An acceptor in a spherical valence band under uniaxial strain

The Luttinger parameters are γ₁ = 1 and γ₂ = γ₃ = 0.35. With spin-3/2 matrices J, in effective atomic units, H = 0.9375p² − 0.35(p·J)² + J_z² − 1/r. Enclose E, the lowest level with F_z = L_z + J_z = 1/2 and odd parity, in the 3D continuum.

Bounds are rounded outwards (lower ones down, upper ones up), and each ε up to which W ≥ 0 is proved is rounded down. Gaps and percentages come from the printed numbers.

The bands' inverse masses are 0.3 and 1.7. At p = 0 the states J_z = 3/2, 1/2, −1/2, −3/2 have energies 2.25, 0.25, 0.25 and 2.25, so the lowest edge is E₀ = 0.25. The kinetic energy is ½p·Gp for a 12×12 matrix G, whose symmetric choice has eigenvalues −0.4 (×4), 1.35 (×6) and 2.75 (×2). The momenta commute, so 0.7iε_abc J_c can be added to G_ab for free, which makes them 0.3 (×10) and 4.5 (×2).

The kinetic energy is at least 0.15p², and the sector's lowest Coulomb level has n = 2, so E ≥ −1/(2·0.3·2²) + 0.25 ≥ −0.1667. From above, the trial function r e^(−λr) with nℓ, m, spin = 2p, 1, −1/2 has ⟨H⟩ = 0.43λ² − 0.5λ + 0.25, and λ = 0.58 gives E ≤ 0.1047.

To prove E ≥ ε, show that H − ε has no negative eigenvalue. For a share t of the kinetic energy, write H − ε = [t(p² + λ²)/2 − 1/r] + W. The bracket is diagonal in the Sturmians, which are Coulomb functions with the common exponent λ and ⟨1/r⟩ = 1. Its entries are tλn − 1, with n = radial nodes + ℓ + 1, so only the first few are negative. W is a sum of squares ‖Xψ‖². Projecting each Xψ on a few Sturmians can only lower it, and leaves a finite matrix (Bazley–Fox).

Now every square is projected on n ≤ N + 1 and ℓ ≤ max ℓ + 1. The upper bound is Rayleigh–Ritz's on n ≤ N, with its own λ, and both are checked in interval arithmetic.
N | max ℓ | functions | λ | t | lower | upper | gap/binding | seconds, given λ
2 | 1 | 3 | 1.3 | 0.29 | −0.026 | 0.102 | 0.72 | 0.05
3 | 2 | 6 | 1.2 | 0.28 | 0.044 | 0.098 | 0.30 | 0.06
4 | 3 | 13 | 1.2 | 0.25 | 0.0655 | 0.0778 | 0.069 | 0.04
6 | 5 | 31 | 1.2 | 0.24 | 0.07198 | 0.07336 | 0.0078 | 0.05
8 | 6 | 53 | 1.2 | 0.24 | 0.07249 | 0.07282 | 0.0019 | 0.06
11 | 7 | 102 | 1.5 | 0.15 | 0.072608 | 0.072653 | 2.5e-4 | 0.07
15 | 8 | 162 | 2 | 0.088 | 0.0726285 | 0.0726370 | 4.8e-5 | 0.1
21 | 9 | 300 | 2 | 0.088 | 0.07263311 | 0.07263376 | 3.7e-6 | 0.3
29 | 11 | 524 | 2.5 | 0.056 | 0.072633555 | 0.072633608 | 3.0e-7 | 0.7
The binding energy obeys 0.177366392 ≤ E₀ − E ≤ 0.177366445, and relative gaps use its lower end. The earlier lower bound falls short of the best upper one by 135% (heaviest mass).

At N = 15 and ε = 0.0726285, W = ½p·(G − 0.088)p + diag(2.0013715, 0.0013715, 0.0013715, 2.0013715).

Keeping only the lowest angular momenta, at N = 15 and the same λ, with t searched afresh:
max ℓ | its weight in ψ at N = 29 (uncertified) | lower | upper
1 | 0.9536 | −0.04 | 0.097
3 | 0.0448 | 0.0685 | 0.0738
5 | 0.0016 | 0.07252 | 0.072677

At N = 15 and λ = 2, a small t leaves more Sturmians with tλn < 1, and a large t makes W ≥ 0 fail sooner:
t | 1/(tλ) | W ≥ 0 is proved up to ε = | lower
0.009 | 55.6 | 0.2320 | none found
0.02 | 25.0 | 0.2100 | none found
0.05 | 10.0 | 0.1500 | 0.0726271
0.088 | 5.68 | 0.0740 | 0.0726285
0.17 | 2.94 | −0.0900 | −0.091

The best Ritz function's moments (uncertified), with the first trial's in brackets, are ⟨1/r⟩ ≈ 0.408 (0.290), ⟨r⟩ ≈ 3.26 (4.31), ⟨p²⟩ ≈ 0.730 (0.336), ⟨J_z⟩ ≈ −0.482 (−0.500) and ⟨J_z²⟩ ≈ 0.277 (0.250).

Other levels, bounded the same way:
sector | level | lower | upper | level − E ≥ | ≤
F_z = 3/2, even | 1 | 0.17160 | 0.17163 | 0.09896 | 0.09900
F_z = 1/2, even | 1 | −0.48199 | −0.48185 | −0.55463 | −0.55448
F_z = 3/2, odd | 1 | 0.07490 | 0.07492 | 0.00226 | 0.00229

Varying the coefficient of J_z²:
coefficient of J_z² | E₀ | binding at least | at most
0 | 0 | 0.38362 | 0.38363
0.5 | 0.125 | 0.20564 | 0.20566
1 | 0.25 | 0.17736 | 0.17737
2 | 0.5 | 0.16483 | 0.16485
4 | 1 | 0.15932 | 0.15933